Beyond T2 with three-electron density matrices: HBCl⁺, (8e, 8o)

The model geometry is linear, with these bond lengths in Å: B–Cl 1.60; B–H 1.19. H is the Coulomb Hamiltonian of 8 electrons in the 8 natural orbitals of a ¹A₁ CASSCF/def2-SVP solution, with 7 inner orbitals (5 a₁, 1 b₁, 1 b₂) kept full. This finite model is defined by its integrals in double precision, and its lower bounds say nothing about the continuum.

Orbitals (C2v labels; main atomic weights):
1 (a₁): σ(B–H); H 1s 42%, B 2s 30%
2 (b₁), 3 (b₂): π(B–Cl); Cl 3p 85%, B 2p 14%
4 (a₁): σ(B–Cl); Cl 3p 69%, B 2p 11%
5 (b₁), 6 (b₂): π*(B–Cl); B 2p 53%, Cl 3p 12%, non-valence 35%
7 (a₁): σ*(B–Cl); B 2s 31%, Cl 3p 21%, non-valence 30%
8 (a₁): σ*(B–H); H 1s 48%, B 2p 23%, non-valence 12%

The determinant Φ with occupations |22220000⟩ lies at −484.2958 hartree. E is H's lowest singlet eigenvalue, in millihartree (mEh) from there, and −E will be called the correlation energy. How much of the gap that the two-electron conditions leave do the four three-electron conditions close, and which of them matter?

Energy bounds are rounded outwards (lower ones down, upper ones up). The gaps and percentages that follow come from the printed numbers, except the last sentence's shares, which are rounded to add up to 100%.

⟨H⟩ is linear in the one- and two-electron density matrices (the moments), so its minimum under conditions that every state obeys is a lower bound, here certified in interval arithmetic. The minimizing moments are called the optimum. With annihilators a, occupations n = a†a and their total N, ⟨B†B⟩ ≥ 0 for any linear combination B of monomials aa (D), a†a† (Q) or a†a (G). For aaa (T1) or a†aa (T2), the three-electron terms cancel in ⟨B†B + BB†⟩ ≥ 0. The moments are spin-invariant, and obey the sum rules ⟨X(N − 8)⟩ = ⟨XS_z⟩ = 0 for X = 1 or a†a.

Full CI (492 ¹A₁ functions) gives a state Ψ with the leading weights |22220000⟩ 0.954, |21121100⟩ 0.0061, |21211010⟩ 0.0060, |22110110⟩ 0.0060, |02220002⟩ 0.0048, |20222000⟩ 0.0038. Ψ proves E ≤ −81.5396 and is numerically exact, so a lower bound's gap to that is its own slack. With two-electron moments alone:
conditions | E ≥ | gap | gap over −E | seconds
DQG | −90.42 | 8.8804 | 11% | 0.4
DQG+T1 | −83.504 | 1.9644 | 2.4% | 0.9
DQG+T1+T2 | −81.743 | 0.2034 | 0.25% | 4.4

T1 and T2 each ask only that a sum of two squares be positive. With three-electron moments as further unknowns, each square can be held positive alone: ⟨B†B⟩ ≥ 0 for B of type aaa (D3) and a†a†a† (Q3), which add up to T1, and a†aa (E3) and a†a†a (F3), which add up to T2. The sum rules, now also with X = a†a†aa, tie the 56 electron triples to the 28 pairs. The unknowns grow from 352 to 4,488, and the new conditions are matrices of these sizes, by spatial symmetry.
operators | a₁ | a₂ | b₁ | b₂
D3, Q3, spin 1/2 | 52 | 32 | 42 | 42
D3, Q3, spin 3/2 | 12 | 16 | 14 | 14
E3, F3, spin 1/2 | 160 | 96 | 128 | 128
E3, F3, spin 3/2 | 64 | 48 | 56 | 56

Each line below adds some of them to DQG+T1+T2. An eigenvalue is the least value of a condition's mean square over B with coefficients of norm 1, and the last column has those below −10⁻⁵ of the conditions left out, at the optimum found. That optimum is uncertified. Its three-electron moments do not enter ⟨H⟩ and need not be unique, so one violated inequality can sometimes be mended at no cost, even where the whole condition cannot.
added | E ≥ | gap over −E | share of the DQG+T1+T2 gap closed | seconds | eigenvalues
D3 and Q3 | −81.743 | 0.25% | 0% | 109 | E3 −0.0027, F3 −0.0027
E3 | −81.5769 | 0.046% | 82% | 122 | Q3 −0.00046, F3 −0.00083
F3 | −81.5757 | 0.044% | 82% | 125 | D3 −0.00024, E3 −0.00044
E3 and F3 | −81.5508 | 0.014% | 94% | 146 | –
all four | −81.5507 | 0.014% | 95% | 150 | –

With D3 and Q3, the optimum violates F3, for example on orbitals 1 [σ(B–H)], 4 [σ(B–Cl)], 7 [σ*(B–Cl)] and 8 [σ*(B–H)]. Take B₁ = a†₇↑a†₈↑a₄↓ and B₂ = a†₁↑a†₄↑a₄↓.
rounded mean of | Ψ | optimum
B₁†B₁ = n₄↓(1−n₇↑)(1−n₈↑) = n₄↓ − n₄↓n₇↑ − n₄↓n₈↑ + n₄↓n₇↑n₈↑ | 0.96816 | 0.96807
B₂†B₂ = (1−n₁↑)(1−n₄↑)n₄↓ | 0.00015 | 0.00000
B₁†B₂ = n₄↓a†₁↑a†₄↑a₈↑a₇↑ | 0.00906 | 0.00918
In the last column B₂ has a mean square of about zero, which by Cauchy–Schwarz leaves no room for such a cross term. For B = B₁ − 65B₂, ⟨B†B⟩ = 0.96807 + 4225×0.00000 − 130×0.00918 = −0.22533, against 0.42411 in Ψ. T2 lets this pass, because the optimum's ⟨BB†⟩ is about 29, which makes up for it. Imposing this 2×2 block alone gains next to nothing.

With E3, the optimum violates F3, for example on orbitals 1 [σ(B–H)], 2 [π(B–Cl)], 5 [π*(B–Cl)] and 8 [σ*(B–H)]. Take B₁ = a†₅↑a†₈↑a₁↓ and B₂ = a†₁↑a†₂↑a₁↓.
rounded mean of | Ψ | optimum
B₁†B₁ = n₁↓(1−n₅↑)(1−n₈↑) = n₁↓ − n₁↓n₅↑ − n₁↓n₈↑ + n₁↓n₅↑n₈↑ | 0.976621 | 0.976576
B₂†B₂ = (1−n₁↑)n₁↓(1−n₂↑) | 0.000023 | 0.000003
B₁†B₂ = n₁↓a†₁↑a†₂↑a₈↑a₅↑ | −0.003517 | −0.003508
In the last column the cross term's size exceeds the Cauchy–Schwarz limit √(0.976576×0.000003) = 0.001712. For B = B₁ + 180B₂, ⟨B†B⟩ = 0.976576 + 32400×0.000003 − 360×0.003508 = −0.189104, against 0.455701 in Ψ. T2 lets this pass, because the optimum's ⟨BB†⟩ is about 19, which makes up for it. Imposing this 2×2 block alone gains next to nothing.

With F3, the optimum violates E3, for example on orbitals 2 [π(B–Cl)], 4 [σ(B–Cl)], 5 [π*(B–Cl)], 7 [σ*(B–Cl)] and 8 [σ*(B–H)]. Take B₁ = a†₈↓a₄↑a₂↑, B₂ = a†₈↓a₇↑a₅↑, B₃ = a†₅↓a₈↑a₇↑ and B₄ = a†₂↓a₈↑a₄↑.
rounded mean of | Ψ | optimum
B₁†B₁ = n₂↑n₄↑(1−n₈↓) = n₂↑n₄↑ − n₂↑n₄↑n₈↓ | 0.967814 | 0.967761
B₂†B₂ = n₅↑n₇↑(1−n₈↓) | 0.001745 | 0.001758
B₃†B₃ = (1−n₅↓)n₇↑n₈↑ | 0.000171 | 0.000179
B₄†B₄ = (1−n₂↓)n₄↑n₈↑ | 0.000180 | 0.000175
B₁†B₂ = (1−n₈↓)a†₂↑a†₄↑a₇↑a₅↑ | 0.039153 | 0.039207
B₁†B₃ = a†₂↑a†₄↑a₈↓a†₅↓a₈↑a₇↑ = −a†₂↑a†₄↑a†₅↓a₈↓a₈↑a₇↑ | −0.000009 | 0.000026
B₁†B₄ = n₄↑a†₂↑a†₂↓a₈↓a₈↑ | −0.002715 | −0.002733
B₂†B₃ = n₇↑a†₅↑a†₅↓a₈↓a₈↑ | 0.000013 | 0.000131
B₂†B₄ = a†₅↑a†₇↑a₈↓a†₂↓a₈↑a₄↑ = −a†₂↓a†₅↑a†₇↑a₈↓a₈↑a₄↑ | −0.000100 | −0.000091
B₃†B₄ = n₈↑a†₂↓a†₇↑a₅↓a₄↑ | 0.000144 | 0.000146
For B = B₁ − 24B₂ + 38B₃ − 28B₄, the last column gives ⟨B†B⟩ = 0.967761 + 576×0.001758 + 1444×0.000179 + 784×0.000175 − 48×0.039207 + 76×0.000026 + 56×0.002733 − 1824×0.000131 − 1344×0.000091 − 2128×0.000146 = −0.022803, against 0.168446 in Ψ. T2 lets this pass, because the optimum's ⟨BB†⟩ is about 11, which makes up for it. Imposing this 4×4 block alone gains next to nothing.

The optima can be compared with Ψ. In this selection, n with no arrow counts both spins, and S is an orbital's spin.
rounded mean of | Ψ | all four | DQG+T1+T2 | DQG
n₁ | 1.982 | 1.982 | 1.982 | 1.980
n₂, n₃ | 1.977 | 1.977 | 1.977 | 1.971
n₄ | 1.969 | 1.969 | 1.969 | 1.969
n₅, n₆ | 0.027 | 0.027 | 0.027 | 0.030
n₇ | 0.025 | 0.025 | 0.025 | 0.031
n₈ | 0.016 | 0.016 | 0.017 | 0.018
a†₈↑a†₈↓a₁↓a₁↑ | −0.071 | −0.071 | −0.071 | −0.071
a†₅↑a†₅↓a₂↓a₂↑ | −0.063 | −0.063 | −0.064 | −0.068
a†₇↑a†₇↓a₄↓a₄↑ | −0.054 | −0.054 | −0.054 | −0.047
S₂·S₅ | −0.010 | −0.010 | −0.009 | −0.009
S₄·S₇ | −0.009 | −0.009 | −0.009 | −0.009

So −81.5507 ≤ E ≤ −81.5396. The three-electron conditions divide the gap by about 0.2034/0.0111 = 18, for 34 times the run time. What is left is the sum of the certificate's squares in Ψ. In the one found, before rounding, F3 holds 50%, E3 holds 48% and the others 2%.